Forces and potentials from energy bounds for ¹Σ⁺ and ³Σ⁺ in BH₂⁵⁺ (line with spacings R and 3R/2, R = 1 bohr)

Two electrons move in the continuum around fixed nuclei: H(1), H(2) and B lie on a line in that order, with spacings R and 3R/2, where R = 1. In atomic units Ĥ = h₁ + h₂ + 1/r₁₂, with h = −∇²/2 − 1/r_H(1) − 1/r_H(2) − 5/r_B. Energies omit the nuclear repulsion, 1/1 + 5/1.5 + 5/2.5 ≈ 6.333. The point group is C∞v, of whose rotations about the z axis only multiples of 45° are used to sort the states. In each of the sectors ¹Σ⁺ (totally symmetric) and ³Σ⁺, the levels are E₀ ≤ E₁ ≤ …, with each multiplet counted once. What does an enclosure of E₀ prove about the exact state?

Bounds are rounded outwards (lower ones and ρ down, upper ones up), and the factor 2λ + 2c − s is rounded up. Relative widths come from the printed numbers.

Certified lower bounds on the levels of h include −13.571 (1σ), −4.789 (2σ), −3.917 (3σ) and −3.327 (4σ). Their sums bound the levels of Ĥ, as the repulsion is positive. Bazley's projection, 1/r₁₂ ≥ (Q r₁₂ Q)⁻¹ with Q spanned by the pairs of 30 orbitals, restores part of it:

sector | some low configurations without repulsion | Bazley's E₀ ≥ | Bazley's E₁ ≥
¹Σ⁺ | (1σ)² −27.142, 1σ 2σ −18.360, 1σ 3σ −17.488 | −24.369 | −17.421
³Σ⁺ | 1σ 2σ −18.360, 1σ 3σ −17.488, 1σ 4σ −16.898 | −17.489 | −16.517

A normalized ψ of K correlated Gaussians has λ = ⟨Ĥ⟩ and r = (Ĥ − λ)ψ. Even with half its kinetic energy, h is certified to stay above −29. So with T the electrons' kinetic energy and any s > 0, Ĥ + c ≥ (T + s)/2 for c = 58 + s/2. Given ρ ≤ E₁ and μ ≥ ⟨r|(Ĥ + c)⁻¹|r⟩, the weighted Temple inequality bounds λ − E₀ by ε = μ(ρ + c)/(ρ − λ). Where Bazley's bound on E₀ is closer, ε is the distance to that. The part χ of ψ orthogonal to the exact state lies above ρ and has ⟨χ|Ĥ − E₀|χ⟩ ≤ ε, so ‖χ‖² ≤ b = ε/(ρ − λ) and ⟨χ|T|χ⟩ ≤ τ = 2ε + (2λ + 2c − s)b. By hydrogen's inequality ⟨χ|1/r|χ⟩ ≤ ‖χ‖‖∇χ‖, its 1/r₁₂ is at most √(bτ), and its Σ1/r over both electrons twice that. For an operator A ≥ 0, √⟨A⟩ obeys the triangle inequality, so the exact mean lies between the two values (√⟨ψ|A|ψ⟩ ± √⟨χ|A|χ⟩)², once the larger is divided by 1 − b. Each step is rounded outwards, with μ covering the rounding of λ, and each ± has one more unit in its last digit for the rounding of the root before it.

¹Σ⁺ has ρ = −17.421, s = 20 and c = 68. Some smaller bases give:

K | λ | μ | ε | b | τ | √(T in ψ) ± √τ | exact T
16 | −24.1670 | 0.00252 | 0.0189 | 0.00281 | 0.228 | 4.692 ± 0.479 | [17.7, 26.9]
32 | −24.16818 | 0.000220 | 0.00165 | 0.000245 | 0.0199 | 4.692 ± 0.143 | [20.6, 23.4]
64 | −24.1682666 | 1.08×10⁻⁵ | 0.0000810 | 1.21×10⁻⁵ | 0.000981 | 4.6924 ± 0.0315 | [21.72, 22.32]

At K = 128 (16 s), λ = −24.1682700 and μ = 1.43×10⁻⁶. Rounding up, ε = 0.0000108, b = 0.0000108/6.7472700 = 1.61×10⁻⁶, τ = 2·0.0000108 + 67.67·1.61×10⁻⁶ = 0.000131 and √(bτ) = 1.46×10⁻⁵.

A | mean in ψ | its root ± √(bound in χ) | exact mean | relative width
T | 22.01820 | 4.6924 ± 0.0116 | [21.90, 22.13] | 1.0%
1/r₁₂ | 2.813225 | 1.67727 ± 0.00384 | [2.800, 2.827] | 0.96%
Σ1/r_H(1) | 0.802074 | 0.89559 ± 0.00542 | [0.792, 0.812] | 2.5%
Σ1/r_H(2) | 1.339362 | 1.15731 ± 0.00542 | [1.326, 1.352] | 1.9%
Σ1/r_B | 9.371653 | 3.06132 ± 0.00542 | [9.338, 9.405] | 0.71%

³Σ⁺ has ρ = −16.517, s = 20 and c = 68. Some smaller bases give:

K | λ | μ | ε | b | τ | √(T in ψ) ± √τ | exact T
32 | −17.4790 | 0.00553 | 0.0100 | 0.0104 | 0.863 | 3.798 ± 0.930 | [8, 23]
64 | −17.4816 | 0.000481 | 0.0074 | 0.00768 | 0.638 | 3.798 ± 0.800 | [8, 22]
128 | −17.48181 | 4.05×10⁻⁵ | 0.00217 | 0.00225 | 0.187 | 3.798 ± 0.434 | [11.3, 18.0]

At K = 256 (52 s), λ = −17.481827 and μ = 6.17×10⁻⁶. Rounding up, ε = 0.000330, b = 0.000330/0.964827 = 0.000343, τ = 2·0.000330 + 81.04·0.000343 = 0.0285 and √(bτ) = 0.00313.

A | mean in ψ | its root ± √(bound in χ) | exact mean | relative width
T | 14.4269 | 3.798 ± 0.170 | [13.1, 15.8] | 19%
1/r₁₂ | 0.80629 | 0.8979 ± 0.0561 | [0.70, 0.92] | 27%
Σ1/r_H(1) | 1.17530 | 1.0841 ± 0.0793 | [1.00, 1.36] | 31%
Σ1/r_H(2) | 2.07687 | 1.4411 ± 0.0793 | [1.85, 2.32] | 23%
Σ1/r_B | 5.89258 | 2.4275 ± 0.0793 | [5.51, 6.29] | 13%

The total energy E is E₀ ∈ [λ − ε, λ] plus the centres' own [6.3333, 6.3334]. The virial theorem gives the force on a uniform stretch, −R dE/dR = E + ⟨T⟩:

state | E | E + ⟨T⟩ | dE/dR | the frame tends to
¹Σ⁺ | [−17.8350, −17.8348] | [4.0650, 4.2952] | [−4.30, −4.06] | expand
³Σ⁺ | [−11.1489, −11.1484] | [1.9511, 4.6516] | [−4.7, −1.9] | expand

The exact means are ordered as follows.
T: ³Σ⁺ < ¹Σ⁺
1/r₁₂: ³Σ⁺ < ¹Σ⁺
Σ1/r_H(1): ¹Σ⁺ < ³Σ⁺
Σ1/r_H(2): ¹Σ⁺ < ³Σ⁺
Σ1/r_B: ³Σ⁺ < ¹Σ⁺